Classical spins with Dzyaloshinskii–Moriya terms on the 1/5-depleted square lattice, with J₁, D₁, J₁′ and J₂

The infinite 1/5-depleted square lattice consists of the integer points (x, y) with x + 2y not divisible by 5, with metric R² = x² + y². Each site has a classical unit vector S in three dimensions, and each pair of class 1 has the energy J₁ S·S′ + D₁ n·(S×S′), each pair of class 1′ has the energy J₁′ S·S′ and each pair of class 2 has the energy J₂ S·S′. For the separation (x, y) from S to S′, n is the shortest integer vector along (x, y, 0).

class | R² | example | pairs per site
1 | 1 | (1,0) to (2,0) | 1
1′ | 1 | (0,1) to (1,1) | 1/2
2 | 2 | (1,0) to (0,1), ends share no class-1 neighbours | 1

Bound the ground-state energy per site, E₀, for (J₁, D₁, J₁′, J₂) = (5, −5, 3, 2), (−6, −2, 3, 2), (3, 6, −3, 1) and (−6, −1, 2, −2).

Decimal bounds are rounded outwards (lower ones down, upper ones up). Gaps come from the printed bounds.

The Luttinger–Tisza method relaxes |S| = 1 on every site to ⟨|S|²⟩ = 1 on average. The energy is then a quadratic form in Fourier modes, so E₀ ≥ min λ(k), where λ is the lowest eigenvalue of Λ = ½ Σ M e^(ik·r), summed over the separations r from one sublattice to another, with M the matrix of a bond S·MS′. Here k·r = ux + vy, and the sublattices are those of (0,1), (0,2), (1,0) and (1,1). The nonzero upper entries are
Λ(1x,2x) = Λ(1y,2y) = Λ(1z,2z) = Λ(3x,4x) = Λ(3y,4y) = Λ(3z,4z) = (1/2)J₁ e^(iv) + (1/2)J₂ e^(i(−u−v))
Λ(1x,2z) = Λ(3x,4z) = −(1/2)D₁ e^(iv)
Λ(1x,3x) = Λ(1y,3y) = Λ(1z,3z) = Λ(2x,4x) = Λ(2y,4y) = Λ(2z,4z) = (1/2)J₁ e^(−iu) + (1/2)J₂ e^(i(u−v))
Λ(1x,4x) = Λ(1y,4y) = Λ(1z,4z) = (1/2)J₁′ e^(iu)
Λ(1y,3z) = Λ(2y,4z) = −(1/2)D₁ e^(−iu)
Λ(1z,2x) = Λ(3z,4x) = (1/2)D₁ e^(iv)
Λ(1z,3y) = Λ(2z,4y) = (1/2)D₁ e^(−iu)
Λ(2x,3x) = Λ(2y,3y) = Λ(2z,3z) = (1/2)J₁′ e^(iv)

Symmetric points of the zone, with some exact eigenvalues, are:
k₁ = (0°, 0°): −J₁′/2 (×2), and ten more
k₂ = (36°, 72°)
k₃ = (108°, 36°): J₁′/2 (×2), and ten more

For (5, −5, 3, 2), the largest singular value of M is √50 in class 1, 3 in class 1′ and 2 in class 2, so term by term E₀ ≥ −√50 − (1/2)·3 − 2 ≥ −10.58.
In floating point, λ = −7.5620, −7.2914, −6.1368 at the symmetric points. The least found is −7.7386, at k = (19.4°, 30.6°). A grid of N steps along each reciprocal period misses at most B(2π/N)²/8, where B sums bounds on Λ's second derivatives in those phases. With B = 82/25, the grids N = 8, 64, 8192 (refined only where needed, in interval arithmetic) have the least λ = −7.7313, −7.7381, −7.73858, and so prove E₀ ≥ −7.99, −7.7421, −7.7386, in 0.6 s. The eigenvector there is elliptical, with axis ratio 0.62 on the first sublattice.
Noncoplanar spins, optimized in the 16-site cell with periods (1,2), (8,−4) (directions not listed), have energies per site, coupling by coupling, of (−3.4304, −2.9469, −0.0265, −1.3034) and E ≤ −7.7072. So −7.7386 ≤ E₀ ≤ −7.7072. Relative to the size of the upper bound, the gaps were 37% (terms) and 0.41% (Luttinger–Tisza).

For (−6, −2, 3, 2), the largest singular value of M is √40 in class 1, 3 in class 1′ and 2 in class 2, so term by term E₀ ≥ −√40 − (1/2)·3 − 2 ≥ −9.83.
Here λ = −7/2, −6.5615, −9.6789 at the symmetric points. The least found is −9.6966, at k = (102.3°, 31.6°). With B = 72/25, the grids N = 8, 64, 8192 have the least λ = −9.6789, −9.6965, −9.69659, and so prove E₀ ≥ −9.91, −9.7000, −9.6966, in 0.7 s. The eigenvector there is elliptical, with axis ratio 0.64 on the first sublattice.
Noncoplanar spins, optimized in the 8-site cell with periods (3,1), (−1,3) (directions not listed), have energies (−5.90599, −0.35126, −1.45299, −1.96866) and E ≤ −9.6789. So −9.6966 ≤ E₀ ≤ −9.6789. The gaps were 1.6% (terms) and 0.18% (Luttinger–Tisza).

For (3, 6, −3, 1), the largest singular value of M is √45 in class 1, 3 in class 1′ and 1 in class 2, so term by term E₀ ≥ −√45 − (1/2)·3 − 1 ≥ −9.21.
Here λ = −15/2, −6.6302, −5.2720 at the symmetric points. The least found is −7.7581, at k = (21.5°, 22.3°). With B = 67/25, the grids N = 8, 64, 8192 have the least λ = −7.7376, −7.7577, −7.75808, and so prove E₀ ≥ −7.95, −7.7610, −7.7581, in 0.3 s. The eigenvector there is elliptical, with axis ratio 0.72 on the first sublattice.
Noncoplanar spins, optimized in the 20-site cell with periods (1,2), (10,−5) (directions not listed), have energies (−2.0976, −3.4430, −1.3304, −0.8416) and E ≤ −7.7126. So −7.7581 ≤ E₀ ≤ −7.7126. The gaps were 19% (terms) and 0.59% (Luttinger–Tisza).

For (−6, −1, 2, −2), the largest singular value of M is √37 in class 1, 2 in class 1′ and 2 in class 2, so term by term E₀ ≥ −√37 − (1/2)·2 − 2 ≥ −9.09.
Here λ = −7.0822, −6.1784, −5.0822 at the symmetric points. The least found is −7.0867, at k = (4.6°, 5.7°). With B = 63/25, the grids N = 8, 64, 8192 have the least λ = −7.0822, −7.0867, −7.0867, and so prove E₀ ≥ −7.28, −7.0898, −7.0868, in 1 s.
Noncoplanar spins with periods (2,−1), (1,2), pointing along [163,−163,−1987] at (1,0); [163,163,−1987] at (0,1); [−163,−163,−1987] at (1,1); [−163,163,−1987] at (0,2), have energies (−5.9203, −0.1619, 0.9734, −1.9734) and E ≤ −7.0822. So −7.0868 ≤ E₀ ≤ −7.0822. The gaps were 28% (terms) and 0.065% (Luttinger–Tisza).